Weighted cluster bounds for the symmetric periodic Anderson model on the two-leg ladder at n = 2

Spin-½ electrons move on an infinite one-dimensional lattice with sites A and B in each cell. Each site i also has a second orbital, labelled i′. Each cell's bonds, with the far end's cell offset in brackets, are of two types:
  α (legs): A–A(1), B–B(1), with t = 1
  β (rungs): A–B, with t = 0.5
Each site has three bonds.

  H = −Σ_bonds t T_ij + Σ_sites [(U₂/2) q_i′² − v T_ii′],

with T_ij = Σ_σ (c†_iσ c_jσ + h.c.) and q_i = n_i − 1. Here U₂ = 2 and v = 1. There are n = 2 electrons per site, or 4 per cell, and e is the ground-state energy per site. How well do clusters of 2 to 4 sites, and stars, bound e from below?

Bounds are rounded outwards (lower ones down, upper ones up), and levels are rounded down unless marked “about”. Unless stated otherwise, gaps and percentages come from the printed numbers.

Single bonds. Sharing each site's terms equally among its bonds writes H as a sum of two-site operators h.
  α, 2 per cell: h = −T_12 − (1/3)(T_11′ + T_22′) + (1/3)(q_1′² + q_2′²). With N = 0 to 8 electrons the lowest levels are 2/3, −(1/3)√2 ≥ −0.4715, −1.6045, −1.9888, −2.2192, −1.9888, −1.6045, −(1/3)√2 ≥ −0.4715 and 2/3.
  β, 1 per cell: h = −0.5 T_12 − (1/3)(T_11′ + T_22′) + (1/3)(q_1′² + q_2′²). The levels are 2/3, 0.25 − (1/12)√17 ≥ −0.0936, −0.8276, −1.2131, −1.4086, −1.2131, −0.8276, 0.25 − (1/12)√17 ≥ −0.0936 and 2/3.
The minima add, so e ≥ [2 × (−2.2192) − 1.4086]/2 = −2.9235.

Stars. Give each site its own terms and half of each of its bonds. Its neighbours then enter through a single orbital 2, with hopping ½√(Σt²).
  Σt² = 2 × 1² + 0.5², so h = −0.75 T_12 − T_11′ + q_1′², with lowest levels 1, −0.7187, −2.0228, −2.1507, −2.0228, −0.7187 and 1 for N = 0 to 6.
So e ≥ 2 × (−2.1507)/2 = −2.1507.

Upper bounds come from trial states. Uncorrelated sites, filled at random so as to minimize just the on-site terms, have energy about −1.5616. A Hartree–Fock state in a doubled cell (local spins up to 0.22 per orbital, hardly any net spin) gives e ≤ −1.9793. Matrix-product states of bond dimension 16, 40 and 100 give e ≤ −1.9282, −2.0255 and −2.0549. A gap is the distance from a lower bound to −2.0549, relative to the energy −1.5616 + 2.0549 = 0.4933 gained over the uncorrelated sites.

Anderson's clusters. Averaging a ground state over the lattice's symmetries keeps its energy and gives equivalent terms equal means. All sites are equivalent. So if a cluster operator h has the same total coefficient, for each type of term, as one cell of H, then 2e = ⟨h⟩, which is at least the lowest level λ of h over all sectors of particle number and Sᶻ. Particle–hole symmetry makes a chemical potential unnecessary. A cluster's means refer to the lowest state of h, or to a mixture if there are several. The table gives the lower bound on e when each total is shared equally, and when the shares are optimized. Sites are named by position, so B1 is site B of cell 1.
row | sites | shape | bonds | largest sector | equal weights | optimized | gap | seconds
(a) | A0 B0 A1 | path | 1α 1β | 400 | −2.7891 | −2.5429 | 99% | 0.6
(b) | A0 B0 A1 B1 | 4-ring | 2α 2β | 4900 | −2.4971 | −2.4971 | 90% | 2
(c) | A0 A1 B1 A2 | star | 2α 1β | 4900 | −2.4187 | −2.1465 | 19% | 12
At equal size, optimized (c) beats (b) despite having fewer bonds.

Number the sites as listed, from 1. Row (a) has bonds α 13, β 12. In its certificate, h is the sum over rows of the coefficient times the average of the operators.
operators | equal share | mean at equal shares (uncertified) | optimized coefficient, rounded
T_ii′, total −2:
  T_11′ | 1/3 | 0.77 | −1.56
  T_22′ | 1/3 | 1.89 | 0
  T_33′ | 1/3 | 0.81 | −0.44
q_i′², total 2:
  q_1′² | 1/3 | 0.14 | 1.64
  q_2′² | 1/3 | 0.37 | 0
  q_3′² | 1/3 | 0.15 | 0.36
The terms that leave no choice add −2 T_13 − 0.5 T_12.
With 0, 1, 2, … electrons the lowest levels are about 2.00, −1.09, −3.87, −4.66, −5.078, −5.087, −5.087, −5.087, −5.078, −4.66, −3.87, −1.09, 2.00. The proved minimum gives e ≥ −5.0866/2 = −2.5433. A separate certificate, not shown, has less rounded coefficients, and its own minimum over all particle numbers gives −2.5429. Equal weights let ⟨T_22′⟩ exceed ⟨T_11′⟩ by 1.12, and the optimum brings both to about 1.09.

Reweighting (a) gains 0.2462, or 34% of its gap at equal weights. By the unrounded bounds of separate runs, reweighting only T_ii′ gives 78% of that gain and only q_i′² gives 17%.

The gap 0.4880 of (a) splits among the terms of H by the difference of their uncertified means:
term | coefficient per site | mean in the bound | in the best trial state | part of the gap
T_ii′ | −1 | 1.086 | 1.537 | −0.451
T_ij on α bonds | −1 | 1.551 | 0.768 | 0.783
T_ij on β bonds | −0.25 | 0.496 | 0.306 | 0.048
q_i′² | 1 | 0.218 | 0.326 | 0.108

Result: −2.1465 ≤ e ≤ −2.0549, a gap of 19%. The lower bound comes from row (c), by a separate certificate that is not shown. The best mean-field energy found, −1.9793, is too high by 0.0756 to 0.1672.